Ground state of 3 logarithmic charges on the interval (−2, 3) beside 3 fixed charges

3 classical unit charges move on the interval (−2, 3), with the pair energy −ln|x − x′|. Each also has the energy U(x) = −2 ln|x + 2| − (3/2) ln|x| − 2 ln|x − 3|, from a charge 2 fixed at −2, a charge 3/2 fixed at 0 and a charge 2 fixed at 3. Find the lowest energy E₀, and how many charges lie on each side of 0.

Bounds, including the cost of any other n, are rounded outwards (lower ones down, upper ones up). Gaps come from the printed bounds.

With the order fixed, and the number n of charges left of 0, every term is convex, so the energy lies above its tangent plane and a stationary point is that sector's minimum. Following Stieltjes, let y = Π(x − x_i). The force on x_i from the other mobile charges is y″/(2y′), and must equal U′ = −2/(x + 2) − (3/2)/x − 2/(x − 3). So (x³ − x² − 6x)y″ + (11x² − 7x − 18)y′ vanishes at all 3 zeros of y, and is a multiple of y. The leading power fixes the factor as 39x + λ, with λ still free.

Moving 39xy to the left leaves a tridiagonal eigenvalue problem for λ:
1 ↦ −39x
x ↦ −28x² − 7x − 18
x² ↦ −15x³ − 16x² − 48x
x³ ↦ −27x³ − 90x²
The leading minors of λ minus this matrix, by the three-term recursion, are
λ
λ² + 7λ − 702
λ³ + 23λ² − 1934λ − 11232
λ⁴ + 50λ³ − 2663λ² − 72900λ + 644436

The last has 4 real roots. Each gives a y with a different n, as isolating its zeros in interval arithmetic shows, so every sector is covered. Σx and E use the unrounded zeros.
λ | Σx | zeros | n | E, at least
−71.234 | −2.949 | −1.525, −0.987, −0.437 | 3 | −5.9230
−29.062 | −0.137 | −1.393, −0.712, 1.968 | 2 | −10.7275
7.228 | 2.282 | −1.184, 1.261, 2.204 | 1 | −12.184516
43.068 | 4.671 | 0.751, 1.579, 2.342 | 0 | −10.5347
Each sector attains its E, so −12.184516 ≤ E₀ ≤ −12.184515, with n = 1. Any other n costs at least 1.4 more. For n = 1, y ≈ x³ − 2.282x² − 1.321x + 3.290.

Cluster bounds, for comparison. Averaging over all subsets of m charges, E is 6/(m(m − 1)) times the mean energy of a subset in the weaker field tU, with t = (m − 1)/2. The same equation gives a subset's minimum. The last column is the gap per pair, relative to the unit coupling.
m | t | best positions | minimum | factor | lower bound | gap
2 | 1/2 | −1.168, 1.955 | −4.42057 | 3 | −13.262 | 36%